A donor in a flat parabolic dot and a perpendicular magnetic field

The confinement has ω_x = 0.25 and ω_y = 0.5, and B = 1 lies along z. In effective atomic units and without spin, H = ½(p + A)² + 0.03125x² + 0.125y² − 1/r, with A = (−(2/3)y, (1/3)x). Enclose E, the lowest level with odd parity under (x, y) → (−x, −y), in the 2D continuum.

Bounds, including intermediate ones, are rounded outwards (lower ones down, upper ones up). Gaps and percentages come from the printed numbers.

Expanded, H = H₀ − 1/r with H₀ = ½p² + (25/288)x² + (25/72)y² + (1/3)x p_y − (2/3)y p_x. Its normal modes have Ω⁴ − 1.3125Ω² + 1/64 = 0, or Ω = 0.10961 and 1.1404, with one quantum of 0.10961 for the odd parity. So its spectrum in the sector starts at E₀ ≈ 0.7346.

By the diamagnetic inequality, 0.485(p + A)² − 1/r ≥ −2/0.97. The rest of H is at least 0.1069, so E ≥ −1.9550. Giving 0.175p² to the attraction puts its level n = 3/2 at −(2/9)/0.35. Then H₀ − 0.175p² has Ω⁴ − (581/576)Ω² + 1.20563e-5 = 0, or Ω = 0.0034573 and 1.0043, with one quantum of 0.0034573 for the odd parity, so it's at least 0.5073. Together, E ≥ −0.1277. From above, the trial function r e^(−λr) with n, m = 3/2, −1 has ⟨H⟩ = 0.5λ² − (2/3)λ − 0.5 + (625/576)/λ², and λ = 1.4 gives E ≤ 0.1003.

To prove E ≥ ε, show that H − ε has no negative eigenvalue. For a share t of the kinetic energy, write H − ε = [t(p² + λ²)/2 − 1/r] + W. The bracket is diagonal in the Sturmians, which are Coulomb functions with the common exponent λ and ⟨1/r⟩ = 1. Its entries are tλn − 1, with n = radial nodes + |m| + ½, so only the first few are negative. If W ≥ 0, then W ≥ WP(PWP)⁻¹PW for any projector P (Aronszajn), and with P on a few Sturmians that leaves a finite matrix.

Now P takes all Sturmians with n ≤ N. The upper bound is Rayleigh–Ritz's in the same shells, with its own λ, and both are checked in interval arithmetic.
N | functions | λ | t | lower | upper | gap/binding | seconds, given λ
3/2 | 2 | 1.8 | 0.336 | −0.027 | 0.074 | 0.13 | 0.03
5/2 | 4 | 1.8 | 0.3353 | −0.0257 | 0.007 | 0.043 | 0.02
7/2 | 8 | 1.8 | 0.3339 | −0.0219 | −0.010 | 0.016 | 0.02
11/2 | 18 | 1.8 | 0.3336 | −0.02127 | −0.02040 | 0.0012 | 0.03
15/2 | 32 | 1.8 | 0.3335 | −0.02106 | −0.020886 | 2.3e-4 | 0.04
21/2 | 60 | 3 | 0.1479 | −0.0209210 | −0.02091759 | 4.5e-6 | 0.05
29/2 | 112 | 4 | 0.087 | −0.020917969 | −0.020917954 | 2.0e-8 | 0.03
With E₀ ≈ 0.7346117968, the binding energy obeys 0.755529750 ≤ E₀ − E ≤ 0.755529766, and relative gaps use its lower end. The earlier lower bounds fall short of the best upper one by 256% (diamagnetic inequality) and 14% (shared kinetic energy).

Keeping only the lowest angular momenta, at N = 15/2 and the same λ, with t searched afresh:
max abs(m) | its weight in ψ at N = 29/2 (uncertified) | lower | upper
1 | 0.99913 | −0.02187 | −0.0181
3 | 8.4e-4 | −0.02113 | −0.02078
5 | 2.5e-5 | −0.02106 | −0.020883

The best Ritz function's moments (uncertified), with the first trial's in brackets, are ⟨1/r⟩ ≈ 0.859 (0.933), ⟨x²⟩ ≈ 1.45 (1.28), ⟨y²⟩ ≈ 0.935 (1.28) and ⟨L_z⟩ ≈ −0.937 (−1.00).

Varying a factor on the confining frequencies:
factor | E₀ | binding at least | at most
0.3 | 0.5236 | 0.70929 | 0.70930
0.7 | 0.6218 | 0.73009 | 0.73010
1 | 0.7346 | 0.75552 | 0.75553
1.4 | 0.9203 | 0.79750 | 0.79751

The sector's lowest level of H + gy² is concave in g, and its slope is the mean ⟨y²⟩. So the chords between lower bounds at ±g and E ≤ −0.020917954 enclose that mean.
g | lower at g | lower at −g | mean ≥ | ≤
0.009 | −0.012596323 | −0.029429282 | 0.924 | 0.946
0.0009 | −0.020077459 | −0.021760375 | 0.9338 | 0.9361
0.00009 | −0.020833833 | −0.021002124 | 0.93467 | 0.93523